Second-order perturbation theory made rigorous: a lower bound on the ²S energy of Te⁴⁷⁺

In Te⁴⁷⁺, N = 5 electrons move around a fixed nucleus of charge Z = 52. In atomic units their nonrelativistic Hamiltonian is H = Σ h_i + Σ 1/r_ij, with h = −½∇² − Z/r and the second sum over the 10 pairs. We bound E, the lowest energy with total spin S = 1/2, orbital angular momentum L = 0 and even parity, in the continuum and not just in a basis set. H conserves those and the z components of S and L, so we fix them all. States and levels of H always mean those of this sector. Working is shown rounded, but the final bounds have been verified in interval arithmetic from the exact integrals. Bounds on E are rounded outwards, and the windows between them come from the printed numbers. Some other working uses unrounded values, so its last digits may not match, and a number printed as zero may only be small.

Shells and pairs
The levels of h are −Z²/2n², which is −1352 for the K shell (1s) and −338 for the L shell (2s and 2p). Call everything orthogonal to them external, or X. There h ≥ −Z²/18 = −150.2. The lowest occupation of the shells is K²L³, with a one-electron energy of −(11/8)Z² = −3718. Its only ²S term comes from the configuration 1s² 2s 2p². Call it Φ. Here are the hydrogenic pair states ψ, with the mean number of pairs that Φ has in each. The last column is the squared norm of the part of ψ/r₁₂ in which both electrons are external.
pair | number | ⟨r₁₂⟩ | ⟨1/r₁₂⟩ | both external
1s² ¹S | 1 | 0.04207 | 32.50 | 518
1s2s ¹S | 1/2 | 0.1187 | 12.05 | 98.3
1s2s ³S | 3/2 | 0.1204 | 9.772 | 2.67
1s2p ¹P° | 1 | 0.09824 | 13.51 | 51.1
1s2p ³P° | 3 | 0.1035 | 11.74 | 11.8
2s² ¹S | 0 | 0.1628 | 7.820 | –
2s2p ¹P° | 1/2 | 0.1294 | 9.953 | 34.7
2s2p ³P° | 3/2 | 0.1713 | 6.906 | 4.31
2p² ¹S | 1 | 0.1314 | 11.27 | 88.7
2p² ³P | 0 | 0.1388 | 8.531 | –
2p² ¹D | 0 | 0.1358 | 9.628 | –
The pairs 2s² ¹S and 2p² ¹S have the same symmetry. The element between them is 0.03630 for r₁₂.

The upper bound
Summed over the pairs, the repulsion is 32.50 + (1/2)·12.05 + (3/2)·9.772 + 13.51 + 3·11.74 + (1/2)·9.953 + (3/2)·6.906 + 11.27 = 128.5, so the hydrogenic state has the energy −3589.5. With Z − q in place of Z in its orbitals, it has −(11/8)(Z² − q²) + 2.472(Z − q). That is least at q = 0.899, and gives E ≤ −3590.5. Hydrogenic orbitals with the separate charges 51.6 for 1s, 50.6 for 2s and 49.6 for 2p, made orthogonal in order of n, give E ≤ −3591.4.

Floors under the other states
Bazley's inequality says that 1/r₁₂ ≥ Π(Π r₁₂ Π)⁻¹Π for any projector Π on pair states. For each pair we may choose Π according to where the other electrons are, since that commutes with everything that acts on the pair. Take Π to project on the KK, KL or LL pair states, whichever makes the number of K electrons 2. The resulting Hamiltonian conserves the occupation of the shells. With two K electrons, each pair within the K and L shells keeps a repulsion of 1/⟨r₁₂⟩. The exception is 2s² ¹S with 2p² ¹S, whose 2 × 2 matrix has to be inverted. That gives them 6.546 and 8.111, with −1.809 between them. All other pairs keep nothing.

In K²L²X, the K and L electrons must have spin 0 or 1. Of such terms, 1s² 2s² with 1s² 2p² ¹S keeps the least repulsion, 23.77 + 8.427 + 3·8.305 + 6.546 = 63.7 in 1s² 2s², likewise 71.1 in 1s² 2p², and −1.8 between them. The lower eigenvalue of that matrix is 63.2. In the same way, each other occupation that occurs in the sector has a floor under its energy.
occupation | one-electron energy ≥ | lowest term | repulsion kept | floor
K²L²X | −3530.2 | 1s² 2s² with 1s² 2p² ¹S | 63.2 | −3467.0
K²LX² | −3342.4 | 1s² 2s ²S | 40.4 | −3302.0
KL⁴ | −2704.0 | – | 0 | −2704.0
KL³X | −2516.2 | – | 0 | −2516.2
KL²X² | −2328.4 | – | 0 | −2328.4
L⁵ | −1690.0 | – | 0 | −1690.0
L⁴X | −1502.2 | – | 0 | −1502.2
L³X² | −1314.4 | – | 0 | −1314.4
Of the remaining occupations that symmetry doesn't rule out, K²X³ has the lowest floor, −3130.9.
Φ itself keeps a repulsion of 100.3, for an energy of −3617.7. So far, then, E ≥ −3617.7.

Treating Φ exactly
We needn't give up any repulsion in Φ. Let μ = ⟨Φ|H|Φ⟩ = −3589.5, and let R = (H − μ)Φ be the residual. Divide the states orthogonal to Φ into parts, such that H is at least the operator that equals μ + g_c on part c, and let w_c be the squared norm of R in that part. For a state aΦ + Σ χ_c, completing the square in each χ_c gives
⟨H − μ + x⟩ ≥ x|a|² + Σ [2 Re(a⟨χ_c|R⟩) + (x + g_c)|χ_c|²] ≥ [x − Σ w_c/(x + g_c)]|a|².
So E ≥ μ − x whenever every x + g_c is positive and x ≥ Σ w_c/(x + g_c). This is the Feshbach–Schur, or Löwdin, bound. Each gap g_c is a floor less μ.

Since Φ is an eigenstate of Σ h_i, R is just the part of (Σ 1/r_ij)Φ that is orthogonal to Φ. Its weight in KL²X² is (1/2)·98.3 + (3/2)·2.67 + 51.1 + 3·11.8 = 140. Its weight in K²L²X can be estimated from the spherical mean Y(r) of the potential that an outer electron feels from the others. The external part of Y times its orbital has a squared norm of ⟨Y²⟩ less the part within K and L, which is 1859 − 1600 = 258 for 2s and 2098 − 1860 = 238 for 2p. That adds up to 735 over the outer electrons, and with exchange and the other moves it is 599. Its whole squared norm is the variance σ² = 1646, and the lowest gap is g = 122.5. Temple's inequality would give x = σ²/g = 13.4. Our inequality with a single part needs x(x + 122.5) = 1646, or x = 12.2. But not all of R lies at the lowest floor. With one part for each occupation, x = 5.7:
part | weight w | gap g | w/(x + g)
K²L²X | 599 | 122.5 | 4.7
K²LX² | 113 | 287.5 | 0.4
KL⁴ | 46.1 | 885.5 | 0.1
KL³X | 207 | 1073 | 0.2
KL²X² | 140 | 1261 | 0.1
L⁵ | 3.15 | 1899 | 0.0
L⁴X | 20.3 | 2087 | 0.0
L³X² | 518 | 2275 | 0.2

Step 1
We can divide a part further by the hydrogenic shell n of its external electrons, counting the continuum as n = ∞. Beyond shell n, each has h ≥ −Z²/2(n + 1)². At each step we try separating the next shell wherever we can, as far as n = 4 for one external electron and n = 3 for two.

Fixing the angular momentum l of a lone external electron fixes the parity of the others and limits their L, which can rule out their lowest term. In each part of K²L²X that isn't yet divided by l, we try separating the l with the most weight among those that would raise the floor.

The Hamiltonian H′ behind the floors discards D = H − H′ ≥ 0, whose mean in Φ is Δ = 128.5 − 100.3 = 28.2. With P = |Φ⟩⟨Φ|, our bound amounts to dropping (1 − P)D(1 − P). If we drop (1 − τP)D(1 − τP) instead, R is multiplied by τ, and Φ loses (1 − τ)²Δ. Writing s = Σ w_c/(x + g_c), the condition becomes x ≥ (1 − τ)²Δ + τ²s, which at the best τ is x ≥ sΔ/(s + Δ).

Of the seven divisions that we try, we list the best two.
try | x falls by
separate n = 3 in K²L²X | 1.0
separate n = 3 in K²LX² | 0.1
use the discarded repulsion | 0.9
So we separate n = 3 in K²L²X. Then x = 4.6, with:
part | weight w | gap g | w/(x + g)
K²L²X with n = 3 for X | 194 | 122.5 | 1.5
K²L²X with n ≥ 4 for X | 406 | 188.2 | 2.1

Step 2
The floors don't need any repulsion in Φ. So where Π would put a pair's electron back in the L shell to make K²L³, we can instead project on pairs with that electron in shell n = 3. The largest eigenvalue of r₁₂ is under 13.62/Z with a K partner and 16.81/Z with an L partner, so that shell's floor in K²L²X rises by 52(2/13.62 + 2/16.81) = 13.8. But Φ then keeps only its KK repulsion, so Δ grows to 104.8.

Of the eight divisions that we try, we list the best one.
try | x falls by
separate n = 4 in K²L²X | 0.2
let the n = 3 electron of K²L²X feel the repulsion | 0.1
use the discarded repulsion | 0.6
So we use the discarded repulsion. Then x = 4.0, with s = 4.6.

Step 3
Of the eight divisions that we try, we list the best three.
try | x falls by
separate l = 1 in K²L²X with n = 3 for X | 0.0
separate n = 4 in K²L²X | 0.2
separate n = 3 in K²LX² | 0.1
let the n = 3 electron of K²L²X feel the repulsion | −0.3
We keep a try only if it lowers x by at least 0.2, before rounding. Here none does, so we stop.

The proof
Take x = 4.0. The lowest gap of any state is 122.5, so every x + g_c is positive, and Σ w_c/(x + g_c) = 193.89/126.50 + 405.54/192.22 + 112.50/291.48 + 46.076/889.48 + 207.13/1077.3 + 139.78/1265.0 + 3.1518/1903.5 + 20.340/2091.3 + 518.04/2279.0 = 4.62. With Δ = 28.18, that makes sΔ/(s + Δ) = 3.97 ≤ x. So E ≥ μ − 4.0, with μ ≥ −3589.5.

Result
−3593.5 ≤ E ≤ −3591.4. The window of 2.1 is 1.6% of the hydrogenic state's repulsion, where Bazley's inequality alone left 26.3. For comparison, we try the hydrogenic states of six other terms, each at its best q. Two come out below our window, and the higher of those is 1s² 2s 2p² ⁴P. It has a repulsion of 2.390Z, so with q = 0.869 its energy is at most −3594.7. That proves that the lowest ²S state lies at least 1.2 above the lowest ⁴P state.